Josephson array at offset charge 2/5 on the body-centred cubic lattice: moment bootstrap

On the infinite body-centred cubic lattice, each site has a phase θ and an integer charge n = −i∂/∂θ. A site has 8 neighbours. With ν = n − 2/5 and θ_ij = θ_i − θ_j,
H = ½ Σ ν_i² − 0.1 Σ_⟨ij⟩ cos θ_ij.
Bound the ground-state energy per site, e.

Bounds and proved ranges are rounded outwards (lower ends down, upper ends up). Gaps come from the rounded bounds.

A first lower bound is an uncertainty relation. Let C + iS = 0.1 Σ_j exp i(θ − θ_j) around a site, so that C² + S² ≤ 0.64. For A = ν − i(0.6)S, A†A ≥ 0 reads ν² ≥ 0.6C − 0.36S². A site's energy is at least ½ν² − ½C ≥ 0.18C² − 0.2C − 0.1152, so e ≥ −0.171. Using instead ν² ≥ 0.16 and C ≤ 0.8 gives −0.32.

Trial states give the upper bounds −0.0190 from a mean-field product with ⟨n⟩ = 0.38 and |⟨exp iθ⟩| = 0.67; −0.0202 from a product of clusters of 4 sites.

The bootstrap works with the moments of a large periodic lattice's ground state, which stays a ground state when averaged over the space group, complex conjugation and the global phase. Let 1 be a neighbour of site 0, with a prime for another such neighbour, and average over the choices. Products are Weyl-ordered. Then
e = ½⟨ν²⟩ − 0.4⟨cos(θ₀ − θ₁)⟩.
Minimizing this under constraints that the ground state obeys gives a lower bound. For any operators O, the matrix ⟨O†O′⟩ is positive (positivity), and ⟨[H, O]⟩ = 0 (stationarity). As no O can lower the energy, the matrix G(O, O′) = ½⟨O†[H, O′] + O′†[H, O]⟩ is positive too (stability). For example,
⟨[H, ν₀ exp i(θ₀ − θ₁)]⟩ = −0.05 − 0.35⟨cos(θ₁ − θ₁′)⟩ − ⟨ν₀ν₁ cos(θ₀ − θ₁)⟩ + ⟨ν₀² cos(θ₀ − θ₁)⟩ + 0.05⟨cos(2θ₀ − 2θ₁)⟩ + 0.35⟨cos(2θ₀ − θ₁ − θ₁′)⟩ = 0
G(exp(iθ), exp(iθ)) = 1/2 + ⟨ν⟩
G(exp(−iθ), exp(−iθ)) = 1/2 − ⟨ν⟩
G(exp i(θ₀ − θ₁), exp i(θ₀ − θ₁)) = 1

The first rung is positivity for the operators 1, ν₀, and ν_j and exp ±iθ_0j for the 8 neighbours j of site 0. Later rungs add stationarity and stability, which grow with the moments in use, and these groups of operators (not counting any that the first rung has):
phases (9 operators): exp iθ within one step
two-step (108 operators): exp iθ_ik for two-step paths ijk that contain site 0
doubles (16 operators): exp 2iθ_ij on bonds at site 0
kicks (100 operators): exp iθ_i times 1, ν_i, ν_j or exp iθ_ij, and adjoints, on the same bonds
currents (32 operators): ν_i exp ±iθ_ij there
integers: ⟨O†N(N − 1)O′⟩ is positive for phase factors O, as N = n₀ or n₀ + n_j is a whole number
Each dual certificate is checked in interval arithmetic. Its residual is controlled by a priori bounds from ⟨ν²⟩ ≤ 0.97, which holds because e is at most the energy of n = 0.

Each row keeps the earlier constraints. Where there was a choice, the first column shows the gap that each candidate would leave, and the best was taken. Gaps to −0.0202 are relative to the best trial state's gain over the state n = 0, which is 0.08 + 0.0202 = 0.1002.
gap if added | added | moments | largest matrix | e ≥ | gap | seconds (other candidates excluded)
– | first rung | 18 | 26 | −0.1260 | 106% | 0.02
phases 106%, two-step 77%, doubles 73%, kicks 53%, currents 53%, integers 96%, stationarity 106%, stability 106% | kicks | 67 | 50 | −0.0734 | 53% | 0.07
phases 53%, two-step 53%, doubles 53%, currents 53%, integers 40%, stationarity 52%, stability 53% | integers | 126 | 50 | −0.0601 | 40% | 0.1
phases 40%, two-step 40%, doubles 40%, currents 33%, stationarity 38%, stability 40% | currents | 129 | 58 | −0.0532 | 33% | 0.2
phases 33%, two-step 24%, doubles 32%, stationarity 32%, stability 33% | two-step | 731 | 166 | −0.0445 | 24% | 2
phases 24%, doubles 24%, stationarity 24%, stability 24% | doubles | 767 | 182 | −0.0441 | 24% | 2
phases 24%, stationarity 24%, stability 24% | stationarity | 767 | 182 | −0.0438 | 24% | 4
phases 24%, stability 24% | phases | 767 | 182 | −0.0438 | 24% | 3
– | stability | 819 | 182 | −0.0438 | 24% | 4
The last rung has 26 stationarity equations. Its gap is 42% without integers, 37% without currents, 31% without two-step and still 24% without any one of doubles, stationarity, phases, stability or kicks.

Some optimal moments of the first and last rungs follow. They are uncertified, and quantities at an optimum use their unrounded values. Extremizing a moment on the last rung, with the energy held below the best trial state's, proves a range for it. A dash marks a first-rung moment that isn't in e, or a range that wasn't calculated.
moment | first rung | last rung | proved range
⟨ν⟩ | – | −0.03 | −0.22 to 0.18
⟨ν²⟩ | 0.15 | 0.31 | 0.23 to 0.42
⟨cos(θ₀ − θ₁)⟩ | 0.50 | 0.50 | 0.34 to 0.58
⟨ν₀ν₁⟩ | – | −0.037 | –
⟨cos(2θ₀ − 2θ₁)⟩ | – | 0.050 | –
The mean charge ⟨n⟩ = ⟨ν⟩ + 2/5 is strictly between 0 and 1, which excludes a Mott insulator of integer filling. In all, −0.0438 ≤ e ≤ −0.0202. Fitted to the last rung's moments, the operator A ≈ ν₀ + 0.031 − 0.17i Σ_j sin θ_0j + 0.1i Σ_j sin 2θ_0j has ⟨A†A⟩ = 0.0063 before rounding, against 0.31 for its first term alone, so its square is a nearly tight constraint.

With kicks, integers, currents, two-step and doubles added, at other Josephson couplings:
factor | e ≥ | trial state's e | ⟨ν⟩
1/4 | 0.0753 | 0.0788 | −0.41 to −0.13
1/2 | 0.045 | 0.058 | −0.33 to 0.11
2 | −0.269 | −0.226 | −0.31 to 0.30
4 | −0.812 | −0.771 | −0.29 to 0.29